Rydberg blockade on a 15-site patch of the kagome lattice, at detuning Δ = 1.5

15 atoms sit on a triangular grid of spacing 1 (dots are empty):
   .   .   1   2   .
 .   3   .   4   .   5
   6   7   8   9  10
11   .  12   .  13   .
   .  14  15   .   .
A radius of 1.3 blockades 20 pairs: 1–2, 1–4, 2–4, 3–6, 3–7, 4–8, 4–9, 5–10, 6–7, 6–11, 7–8, 7–12, 8–9, 8–12, 9–10, 9–13, 10–13, 12–14, 12–15, 14–15. No such pair may be doubly excited. In units of half the Rabi frequency, H = −Σ σˣᵢ − Δk on the allowed configurations, where k counts excited atoms and Δ = 1.5. Bound the lowest energy E₀.

Bounds, including those on Hψ/ψ, ⟨k⟩ and the cliques' levels, are rounded outwards (lower ones down, upper ones up). Widths come from the printed bounds.

Keeping the blockade only inside the cliques {1,2,4}, {3,6,7}, {5}, {8}, {9,10,13}, {11}, {12,14,15} enlarges the space, which can only lower the energy. Each clique is then a superatom whose drive grows as √size, with lowest level −(1.5 + √(2.25 + 4×3))/2 > −2.638 and −(1.5 + √(2.25 + 4×1))/2 = −2, so E₀ ≥ −4×2.638 − 3×2 = −16.552.

Off-diagonal elements are ≤ 0, so E₀ ≥ min Hψ/ψ for any ψ > 0 (Barta). The N(k) configurations with k excitations leave at most F(k) atoms free to be excited. Take ψ = 1.05ᵏ. Then Hψ/ψ (last column) is lowest for an excited set that leaves the most free:
k | N | such a set | its free atoms | F | −k/1.05 − 1.5k − 1.05F ≥
0 | 1 | {} | {1…15} | 15 | −15.75
1 | 15 | {5} | {1,2,3,4,6,7,8,9,11…15} | 13 | −16.11
2 | 85 | {3,11} | {1,2,4,5,8,9,10,12,13,14,15} | 11 | −16.46
3 | 231 | {3,5,11} | {1,2,4,8,9,12,13,14,15} | 9 | −16.81
4 | 313 | {3,5,11,13} | {1,2,4,8,12,14,15} | 7 | −17.16
5 | 199 | {1,3,5,11,13} | {8,12,14,15} | 4 | −16.47
6 | 53 | {1,3,5,8,11,13} | {14,15} | 2 | −16.82
7 | 4 | {1,3,5,8,11,13,14} | {} | 0 | −17.17
So this ψ gives E₀ ≥ −17.17. From above, ψ = 1.4ᵏ weights the rows by N×1.96ᵏ ≈ 1, 29.4, 327, 1739, 4619, 5756, 3005, 444. The unrounded weights give ⟨k⟩ ≥ 4.666, so E₀ ≤ −(1.5 + 2/1.4)⟨k⟩ ≤ −13.66.

Now let ψ be any function of k. Barta gives E₀ ≥ −16.8 if every ratio r(k) = ψ(k+1)/ψ(k) has F(k)r(k) ≤ 16.8 − 1.5k − k/r(k−1). Rounding each down:
  r(0) = 16.8/15 → 1.12
  r(1) = (16.8 − 1.5 − 1/1.12)/13 → 1.108
  r(2) = (16.8 − 3 − 2/1.108)/11 → 1.09
  r(3) = (16.8 − 4.5 − 3/1.09)/9 → 1.06
  r(4) = (16.8 − 6 − 4/1.06)/7 → 1.003
  r(5) = (16.8 − 7.5 − 5/1.003)/4 → 1.078
  r(6) = (16.8 − 9 − 6/1.078)/2 → 1.117
and finally 16.8 − 10.5 − 7/1.117 ≈ 0.033 ≥ 0. This is a tridiagonal eigenproblem with squared off-diagonals (k+1)F(k) = 15, 26, 33, 36, 35, 24, 14. Rayleigh's upper bound replaces F(k) by its mean (k+1)N(k+1)/N(k), giving 15, 2²×85/15 ≈ 22.7, 3²×231/85 ≈ 24.5, 4²×313/231 ≈ 21.7, 5²×199/313 ≈ 15.9, 6²×53/199 ≈ 9.59, 7²×4/53 ≈ 3.70.

Or each excited atom brings its own factor:
atoms | neighbours | factor | true occupation ≈
5, 11 | 5: {10} | 1.72 | 0.78
1, 2, 14, 15 | 1: {2,4} | 1.12 | 0.36
3, 13 | 3: {6,7} | 1.56 | 0.75
6, 10 | 6: {3,7,11} | 0.37 | 0.01
4, 12 | 4: {1,2,8,9} | 0.5 | 0.01
7, 9 | 7: {3,6,8,12} | 0.58 | 0.01
8 | 8: {4,7,9,12} | 1.48 | 0.70
Of the 901 configurations, none is worse than the first of these three:
  {3,4,5,11,12,13} excited, none free: −9 − 2/1.56 − 2/0.5 − 2/1.72 ≥ −15.445
  {3,4,10,11,12} excited, none free: −7.5 − 1/1.56 − 2/0.5 − 1/0.37 − 1/1.72 ≥ −15.426
  {1,3,5,9,11,12} excited, none free: −9 − 1/1.12 − 1/1.56 − 2/1.72 − 1/0.58 − 1/0.5 ≥ −15.421
So E₀ ≥ −15.445, against −17.17 with one factor.

Barta's and Rayleigh's bounds, each optimized separately, with parameters counted after symmetry and widths relative to the 4.3318 that driving provably gains below −10.5:
  ψ(k), from the two tridiagonal eigenvalues (7 parameters): [−16.7941, −13.7583], 70%
  a factor per excited atom (7 parameters): [−15.4101, −14.8233], 14%
  × a function of k (13 parameters): [−15.1281, −14.8251], 7.0%
  × a factor per free atom (17 parameters, 0.1 s): [−14.8721, −14.8314], 0.94%
  × pair factors at distance 2 in the blockade graph (24 parameters, 0.1 s): [−14.8552, −14.8315], 0.55%
  eigenvector (all 901 configurations): [−14.8319, −14.8318]

Eigenvectors also give E₀ ≥ −13.5576 at Δ = 1.25 and −16.1826 at 1.75. By concavity in Δ, the ground state's ⟨k⟩ lies between 4(14.8318 − 13.5576) = 5.0968 and 4(16.1826 − 14.8318) = 5.4032.